Ground-state bootstrap of a soft mode with three components

On the whole of ℝ³, with ħ = 1, H = ½(p_x² + p_y² + p_z²) + V and
  V = 0.5(x² + y² + z²) + 0.25(x² + y² + z²)² + 0.5x.
Bound the ground energy E₀ on both sides.

Bounds, including derived ones, are rounded outwards (lower ones down, upper ones up). Widths, growth factors and percentages come from the printed numbers, and keep two significant digits.

Expanded, V = 0.25x⁴ + 0.5x²y² + 0.5x²z² + 0.25y⁴ + 0.5y²z² + 0.25z⁴ + 0.5x² + 0.5y² + 0.5z² + 0.5x. The ground state is invariant under z → −z, y → −y and (y, z) → (z, y). The partial derivatives of V are
  V_x = x³ + xy² + xz² + x + 0.5
  V_y = x²y + y³ + yz² + y
  V_z = x²z + y²z + z³ + z
Stationarity, ⟨[H, O]⟩ = 0, gives
  O = xp_x: ⟨p_x²⟩ = ⟨x⁴⟩ + ⟨x²y²⟩ + ⟨x²z²⟩ + ⟨x²⟩ + 0.5⟨x⟩
  O = yp_y: ⟨p_y²⟩ = ⟨x²y²⟩ + ⟨y⁴⟩ + ⟨y²z²⟩ + ⟨y²⟩
  O = p_x: ⟨x³⟩ + ⟨xy²⟩ + ⟨xz²⟩ + ⟨x⟩ + 0.5 = 0
So E₀ = ⟨ε⟩, with ε = 0.75x⁴ + 1.5x²y² + 1.5x²z² + 0.75y⁴ + 1.5y²z² + 0.75z⁴ + x² + y² + z² + 0.75x.

Every state has ⟨O†O⟩ ≥ 0, and the ground state also has ⟨O†[H, O]⟩ ≥ 0, as O cannot lower its energy. For O = ∂_x + W, with a polynomial W, these are ⟨P⟩ ≥ 0 and ⟨N⟩ ≥ 0, where
  P = xV_x + W² − W_x, N = ½V_xx − 2WV_x + 0.5|∇W|², and likewise in the other variables.

From below:
  O = ∂_x + 0.4 + 1.4x − 0.1x² − 0.1y² − 0.1z²: P₁ = 1.01x⁴ + 1.02x²y² + 1.02x²z² + 0.01y⁴ + 0.02y²z² + 0.01z⁴ − 0.28x³ − 0.28xy² − 0.28xz² + 2.88x² − 0.08y² − 0.08z² + 1.82x − 1.24
  O = ∂_y + 1.4y: P₂ = x²y² + y⁴ + y²z² + 2.96y² − 1.4
  O = ∂_z + 1.4z: P₃ = x²z² + y²z² + z⁴ + 2.96z² − 1.4
  ε − 0.5P₁ − 0.5P₂ − 0.5P₃ = 0.245x⁴ + 0.49x²y² + 0.49x²z² + 0.245y⁴ + 0.49y²z² + 0.245z⁴ + 0.14x³ + 0.14xy² + 0.14xz² − 0.44x² − 0.44y² − 0.44z² − 0.16x + 2.02
This equals 1.775 + 0.05x²y² + 0.05x²z² + vᵀGv, where the positive pivots of G's Gaussian elimination show that it is a sum of squares:
  v = (y² + z², x², x, 1), G = [0.245, 0.22, 0.07, −0.22; 0.22, 0.245, 0.07, −0.24; 0.07, 0.07, 0.04, −0.08; −0.22, −0.24, −0.08, 0.245], pivots ≈ 0.25, 0.047, 0.019, 0.0034
Hence E₀ ≥ 1.775.

From above:
  O = ∂_x + 1.8x: N₄ = −3.6x⁴ − 3.6x²y² − 3.6x²z² − 2.1x² + 0.5y² + 0.5z² − 1.8x + 2.12
  O = ∂_y + 1.7y: N₅ = −3.4x²y² − 3.4y⁴ − 3.4y²z² + 0.5x² − 1.9y² + 0.5z² + 1.945
  O = ∂_z + 1.7z: N₆ = −3.4x²z² − 3.4y²z² − 3.4z⁴ + 0.5x² + 0.5y² − 1.9z² + 1.945
  −ε − 0.29N₄ − 0.31N₅ − 0.31N₆ + 0.1V_x = 0.294x⁴ + 0.598x²y² + 0.598x²z² + 0.304y⁴ + 0.608y²z² + 0.304z⁴ + 0.1x³ + 0.1xy² + 0.1xz² − 0.701x² − 0.711y² − 0.711z² − 0.128x − 1.7707
This equals −2.21 + 0.016x²y² + 0.016x²z² + vᵀGv:
  v = (y² + z², x², x, 1), G = [0.304, 0.291, 0.05, −0.3555; 0.291, 0.294, 0.05, −0.357; 0.05, 0.05, 0.013, −0.064; −0.3555, −0.357, −0.064, 0.4393], pivots ≈ 0.30, 0.015, 0.0045, 0.0032
Hence E₀ ≤ 2.21.

Give weight 1 to x, y and z and weight 2 to each momentum. Both conditions, for all O up to a total weight, and stationarity, for products of two such O, form a semidefinite program in the moments. Its least and greatest ⟨H⟩ bound E₀, and its duals are checked exactly. The width between the bounds is relative to the zero-point energy, E₀ − min V ≈ 2.09.

constraints | free moments | lower | upper | width | seconds
⟨V⟩ with position moments only | 9 | −0.1141 | none | — | 0.02
weight 2, without ⟨O†[H, O]⟩ ≥ 0 | 8 | 1.82 | none | — | 0.02
weight 2 (13 operators) | 10 | 1.82 | 2.19 | 0.18 | 0.06
weight 3 (32 operators) | 26 | 1.97530 | 1.988 | 0.0061 | 0.1
weight 4 (71 operators) | 49 | 1.97604845 | 1.9760569 | 4.0×10⁻⁶ | 0.6
weight 5 (140 operators) | 94 | 1.97604854 | 1.97604855 | 4.8×10⁻⁹ | 4

Trial states give E₀ ≤ 1.9801 (Hartree product) and E₀ ≤ 1.97604855 (24 oscillator states a variable). The bootstrap's upper bound passes the first at weight 4.

With constraints left out at weight 4, each bound's distance from the opposite end of the best interval, [1.97604854, 1.97604855], grows by the factor in brackets:

restriction | lower | upper
no O above weight 2 mixes variables | 1.9670 (×90000) | 2.004 (×3300)
no O above weight 2 mixes three variables | 1.97604808 (×4.7) | 1.9760572 (×1.0)
⟨O†O⟩ only without momenta | 1.76 (×2.2×10⁶) | 1.97639 (×41)
⟨O†[H, O]⟩ ≥ 0 only to weight 3, stationarity kept | 1.97551 (×5400) | 1.988 (×1400)
no O of weight 4 acts on y or z | 1.97566 (×3900) | 1.9845 (×1000)

The same constraints bound other means. The further columns are uncertified.

mean of | certified at weight 4 | a loose optimum at weight 2, without ⟨O†[H, O]⟩ ≥ 0 | Hartree product state
x | [−0.19869, −0.19867] | −0.18 | −0.20
x² | [0.35111, 0.35112] | 0.38 | 0.35
y² | [0.31486, 0.31488] | 0.35 | 0.31
x²y² | [0.10505, 0.10507] | 0.067 | 0.11
y²z² | [0.09480, 0.09482] | 0.076 | 0.098
x⁴ | [0.34689, 0.34693] | 0.31 | 0.34
p_x² | [0.80879, 0.80881] | 0.73 | 0.81

The variance of x is at least 0.311, so the dipole sum rule makes its polarizability at least 4 × 0.311² ≥ 0.386. A Gaussian with variances 0.31, 0.31 and 0.31, centred at (−0.19, 0, 0), gives E₀ ≤ 1.9865, above the best upper bound by 0.50% of the zero-point energy. The harmonic approximation min V + ½Σω, with min V ≈ −0.114 and ω ≈ 1.09, 1.09, 1.24, gives 1.596, which is provably too low.